The equation of state of the Hubbard model with correlated hopping on the frustrated diamond chain

Spin-½ electrons move on an infinite one-dimensional lattice with sites A, B and C in each cell. Each cell's bonds, with the far end's cell offset in brackets, are of two types:
  α (sides): A–B, A–C, B–A(1), C–A(1)
  β (short diagonals): B–C
Coordination numbers are 4 for A, and 3 for B and C.

  H = Σ_bonds [−t T_ij + κ(X_ij + X_ji)] + Σ_sites U d_i,

with T_ij = Σ_σ (c†_iσ c_jσ + h.c.), n_i = n_i↑ + n_i↓, d_i = n_i↑ n_i↓ and X_ij = Σ_σ (c†_iσ c_jσ + h.c.) n_i,−σ. Here t = 1, κ = 0.2 and U = 12. Let e(n) be the ground-state energy per site at n electrons per site. What do bounds on it prove about the chemical potential, the charge gap at n = 4/3 and phase separation?

Bounds are rounded outwards (lower ones down, upper ones up), the lines' intercepts down and trial values Φ up. Percentages come from the printed numbers.

Lower bounds come from Anderson's argument. In a symmetry-averaged state equivalent terms have equal means, so one cell of H − μ Σ n_i has the same mean as any cluster operator h with the same total coefficient for each type of term. That mean is at least the lowest level of h over all particle numbers. The equivalent sites are B ~ C. The coefficients are optimized on the sites A0 B0 C0 A1, and then on A0 B0 C0 A1 B1 C1 A2 B2, in 6 s a point. Sites are named by position, so B1 is site B of cell 1. Upper bounds are from matrix-product states of bond dimension up to 56. The gap between the two is given relative to the energy that the upper bound gains over uncorrelated sites, filled at random so as to minimize just the on-site terms.

At n = 4/3, with sites numbered from 1 as listed, the coefficients on four sites, at μ = 12.1, round to
  h = −4(T_12 + T_13 + T_24 + T_34)/4 − T_23 + 0.8(X_12 + X_13 + X_42 + X_43)/4 + 0.8(X_21 + X_24 + X_31 + X_34)/4 + 0.4(X_23 + X_32)/2 + 12(d_1 + d_4)/2 + 24(d_2 + d_3)/2 − 12.1(n_1 + n_4)/2 − 24.2(n_2 + n_3)/2.
With 0, 1, 2, … electrons the lowest levels are about 0.00, −13.63, −25.27, −31.38, −37.20, −38.030, −38.030, −37.47, −36.60. The proved minimum gives e ≥ [−38.0298 + 12.1 × 4]/3 ≥ 3.4567.

The table's other lower bounds, including all those on 8 sites, come from separate certificates that are not shown. Unless stated otherwise, what follows uses the better lower bound in each row. Each certificate holds at every density, as a line of slope μ below e(n).
n | lower bound, 4 sites | lower bound, 8 sites | upper bound | uncorrelated sites | gap | the better bound's line
1/6 | −0.5621 | −0.5402 | −0.5238 | 0 | 3.1% | −0.0714 − 2.813n
1/3 | −0.9803 | −0.9139 | −0.8798 | 0 | 3.9% | −0.3953 − 1.556n
1/2 | −1.2574 | −1.0611 | −1.0160 | 0 | 4.4% | −0.9256 − 0.271n
2/3 | −1.0613 | −0.9897 | −0.9662 | 0 | 2.4% | −1.8451 + 1.283n
5/6 | −0.7118 | −0.6497 | −0.6292 | 0 | 3.3% | −2.8264 + 2.612n
1 | −0.2601 | −0.1756 | −0.1703 | 0 | 3.1% | −7.8636 + 7.688n
4/3 | 3.4567 | 3.4936 | 3.5121 | 4.0000 | 3.8% | −12.6064 + 12.075n
5/3 | 7.5922 | 7.6286 | 7.6483 | 8.0000 | 5.6% | −13.2598 + 12.533n
11/6 | 9.7627 | 9.7740 | 9.7830 | 10.0000 | 4.1% | −14.3619 + 13.165n
Exactly, e(0) = 0 and e(2) = 12.

Since e is convex, its slopes on either side of n lie between those of any chords to a lower and a higher density. The best chords give:
  n = 1/6: μ ≥ (−0.5402 − 0)/(1/6) ≥ −3.25 and μ ≤ (−0.8798 + 0.5402)/(1/6) ≤ −2.03
  n = 1/3: μ ≥ (−0.9139 + 0.5238)/(1/6) ≥ −2.35 and μ ≤ (−1.0160 + 0.9139)/(1/6) ≤ −0.61
  n = 1/2: μ ≥ (−1.0611 + 0.8798)/(1/6) ≥ −1.09 and μ ≤ (−0.9662 + 1.0611)/(1/6) ≤ 0.57
  n = 2/3: μ ≥ (−0.9897 + 1.0160)/(1/6) ≥ 0.15 and μ ≤ (−0.6292 + 0.9897)/(1/6) ≤ 2.17
  n = 5/6: μ ≥ (−0.6497 + 0.9662)/(1/6) ≥ 1.89 and μ ≤ (−0.1703 + 0.6497)/(1/6) ≤ 2.88
  n = 1: μ ≥ (−0.1756 + 0.6292)/(1/6) ≥ 2.72 and μ ≤ (3.5121 + 0.1756)/(1/3) ≤ 11.07
  n = 4/3: μ ≥ (3.4936 + 0.1703)/(1/3) ≥ 10.99 and μ ≤ (7.6483 − 3.4936)/(1/3) ≤ 12.47
  n = 5/3: μ ≥ (7.6286 − 3.5121)/(1/3) ≥ 12.34 and μ ≤ (9.7830 − 7.6286)/(1/6) ≤ 12.93
  n = 11/6: μ ≥ (9.7740 − 7.6483)/(1/6) ≥ 12.75 and μ ≤ (12 − 9.7740)/(1/6) ≤ 13.36
The charge gap at n = 4/3, the jump of the slope, is at most 12.47 − 10.99 = 1.48. Chords cannot show that it is positive.

If two densities coexist, e is linear between them. That rules out these pairs, and any that enclose them:
  0 and 1/3: mixed with weights 1/2 and 1/2, they have energy at least −0.4570, but e(1/6) ≤ −0.5238;
  1/6 and 1/2: mixed with weights 1/2 and 1/2, they have energy at least −0.8007, but e(1/3) ≤ −0.8798;
  1/3 and 2/3: mixed with weights 1/2 and 1/2, they have energy at least −0.9518, but e(1/2) ≤ −1.0160;
  1/2 and 5/6: mixed with weights 1/2 and 1/2, they have energy at least −0.8554, but e(2/3) ≤ −0.9662;
  2/3 and 1: mixed with weights 1/2 and 1/2, they have energy at least −0.5827, but e(5/6) ≤ −0.6292;
  5/6 and 4/3: mixed with weights 2/3 and 1/3, they have energy at least 0.7314, but e(1) ≤ −0.1703;
  1 and 5/3: mixed with weights 1/2 and 1/2, they have energy at least 3.7265, but e(4/3) ≤ 3.5121;
  4/3 and 11/6: mixed with weights 1/3 and 2/3, they have energy at least 7.6805, but e(5/3) ≤ 7.6483;
  5/3 and 2: mixed with weights 1/2 and 1/2, they have energy at least 9.8143, but e(11/6) ≤ 9.7830.

At a given μ the density minimizes e − μn. A line a + sn and a trial value Φ of e − μn then require a + (s − μ)n ≤ Φ.
  At μ = 0.5 the state with n = 2/3 reaches −1.2995, so n ≥ (−1.2995 + 0.9256)/(−0.271 − 0.5) ≥ 0.48 and n ≤ (−1.2995 + 1.8451)/(1.283 − 0.5) ≤ 0.70.
  At μ = 3.5 the state with n = 1 reaches −3.6703, so n ≥ (−3.6703 + 2.8264)/(2.612 − 3.5) ≥ 0.95 and n ≤ (−3.6703 + 7.8636)/(7.688 − 3.5) ≤ 1.01.
  At μ = 7 the state with n = 1 reaches −7.1703, so n ≥ (−7.1703 + 2.8264)/(2.612 − 7) ≥ 0.98 and n ≤ (−7.1703 + 7.8636)/(7.688 − 7) ≤ 1.01.
  At μ = 10 the state with n = 1 reaches −10.1703, so n ≥ (−10.1703 + 7.8636)/(7.688 − 10) ≥ 0.99 and n ≤ (−10.1703 + 12.6064)/(12.075 − 10) ≤ 1.18.